Quantum bond vibrations in a C₁₈H₁₂ skeleton with one five-membered ring, two six-membered rings and one seven-membered ring

In a Su–Schrieffer–Heeger model without Coulomb terms, 18 π electrons in all, each of spin ½, move on 18 carbon atoms, bonded along 1–2–3–4–5–6–1, 3–9–8–7–4, 7–13–12–11–10–8, 10–18–17–16–15–14–11. The one-electron matrix h has −t on each of the 21 bonds, and each t is the coordinate of its own untruncated oscillator, with the potential (t − 1)²/κ and the quantum ω. In units of an unstrained bond's hopping, κ = 0.6 and ω = 0.1. Enclose the ground energy E, counted from the free oscillators' zero-point energy.

Bounds are rounded outwards (lower ones down, upper ones up), and both terms of a bond's energy are rounded so as to lower it. The tables' gaps come from the printed numbers.

At t = 1, det(x + h) = x¹⁸ − 21x¹⁶ + 180x¹⁴ − 2x¹³ − 820x¹² + 22x¹¹ + 2165x¹⁰ − 88x⁹ − 3381x⁸ + 158x⁷ + 3044x⁶ − 122x⁵ − 1457x⁴ + 24x³ + 307x² + 8x − 17. The occupied Hückel levels are −2.525, −2.136, −1.706, −1.517, −1.332, −1.243, −0.941, −0.729, −0.256, which before rounding give −24.771. A Lewis structure that doubles 1–6, 2–3, 4–5, 7–13, 8–9, 10–18, 11–12, 14–15, 16–17, at t = 1.6, gives E ≤ −9·2.6 = −23.4.

At any geometry the electrons' energy is at least −tr|X|, with X = h − μ, and tr|X| ≤ tr(A + XA⁻¹X)/2 for every matrix A > 0. That is quadratic in the t's, so H lies above a set of softened harmonic oscillators. For μ = 0 and a diagonal A, each atom adds −A/2. A bond gains −ct², with c the mean of 1/A on its two atoms, and its ground energy is −c/(1 − κc) + (ω/2)(√(1 − κc) − 1).
A = 2.1, as in McClelland's bound, gives E ≥ −18·1.05 − 21(0.6667 + 0.0078) = −33.0645. Better, take A = 2 on the twelve atoms with two bonds and 2.4 on the six atoms with three bonds:
eight bonds of type 2–2: c = 1/2, 1 − κc = 7/10, energy −0.7143 − 0.0082
eight bonds of type 2–3: c = 11/24, 1 − κc = 29/40, energy −0.6322 − 0.0075
five bonds of type 3–3: c = 5/12, 1 − κc = 3/4, energy −0.5556 − 0.0067
So E ≥ −(12·2 + 6·2.4)/2 − 8·0.7225 − 8·0.6397 − 5·0.5623 = −32.9091.

From above, relaxing the bonds to t = 1 + κp, with p the bond order, moves the levels to −3.36, −2.89, −2.35, −2.09, −1.79, −1.71, −1.32, −0.97, −0.37, at an elastic cost of 4.467. From the unrounded levels, that determinant gives E ≤ −29.231, and mixing in states with one phonon and one electron–hole pair gives E ≤ −29.295 (30 ms). The unrounded levels' HOMO–LUMO gap goes from 0.597 to 0.849. The tables give upper minus lower bound relative to the upper bound's gain over Hückel, here 4.524. The choice A = |X|, with μ at the Fermi level, makes the inequality exact at one geometry. At the relaxed one its diagonal is 1.85, 1.78, 2.13, 2.07, 1.81, 1.83, 2.03, 2.10, 1.63, 2.04, 2.08, 1.77, 1.80, 1.71, 1.81, 1.74, 1.80, 1.71. The first two rows are worked above, and each later bound is a separate certificate with a full matrix A.
A | E ≥ | gap
a number | −33.0645 | 83%
by number of bonds | −32.9091 | 80%
|X| with every t ≈ 1.35 | −29.581 | 6.3%
|X| at the relaxed geometry | −29.519 | 5.0%
optimized (40 ms) | −29.509 | 4.7%

At the relaxed geometry the comparison potential touches the true one and is convex, so for classical nuclei that geometry is the global minimum (to 10⁻⁶ in energy). The optimized A leaves frequencies of 0.58 to 0.86 times ω. Against the determinant it loses 0.278, 2.8% of that in the potential's minimum and 97.2% in zero-point energy, while the phonon admixture gains 0.064. Uncertified:
bonds | Hückel p | relaxed t | mean t in the lower bound
1–2 | 0.72 | 1.44 | 1.44
1–6 | 0.61 | 1.35 | 1.35
2–3 | 0.56 | 1.32 | 1.33
3–4 | 0.50 | 1.31 | 1.31
3–9, 11–12 | 0.56 | 1.33 | 1.33
4–5, 7–13 | 0.58 | 1.34 | 1.34
4–7 | 0.49 | 1.29 | 1.28
5–6 | 0.71 | 1.44 | 1.43
7–8, 10–11 | 0.49 | 1.29 | 1.29
8–9 | 0.62 | 1.38 | 1.38
8–10 | 0.47 | 1.27 | 1.27
10–18 | 0.60 | 1.37 | 1.36
11–14 | 0.55 | 1.33 | 1.32
12–13 | 0.71 | 1.43 | 1.43
14–15 | 0.68 | 1.42 | 1.41
15–16 | 0.62 | 1.36 | 1.36
16–17 | 0.65 | 1.40 | 1.39
17–18 | 0.65 | 1.38 | 1.38

one change | range of relaxed t | E ≥, relaxed A | E ≥, optimized A | E ≤ | gap
ω = 0.03 | as above | −29.318 | −29.317 | −29.251 | 1.5%
ω = 0.3 | as above | −30.092 | −30.025 | −29.403 | 13%
ω = 0.5 | as above | −30.665 | −30.507 | −29.493 | 21%
ω = 1 | as above | −32.099 | −31.620 | −29.671 | 40%
κ = 0.1 | 1.05 to 1.07 | −25.568 | −25.567 | −25.527 | 5.3%
κ = 0.2 | 1.09 to 1.14 | −26.361 | −26.360 | −26.282 | 5.2%
κ = 0.3 | 1.14 to 1.22 | −27.153 | −27.150 | −27.036 | 5.0%
κ = 1.2 | 1.52 to 1.91 | unstable | −34.210 | −33.805 | 4.5%
κ = 1.5 | 1.63 to 2.16 | unstable | −36.579 | −36.062 | 4.6%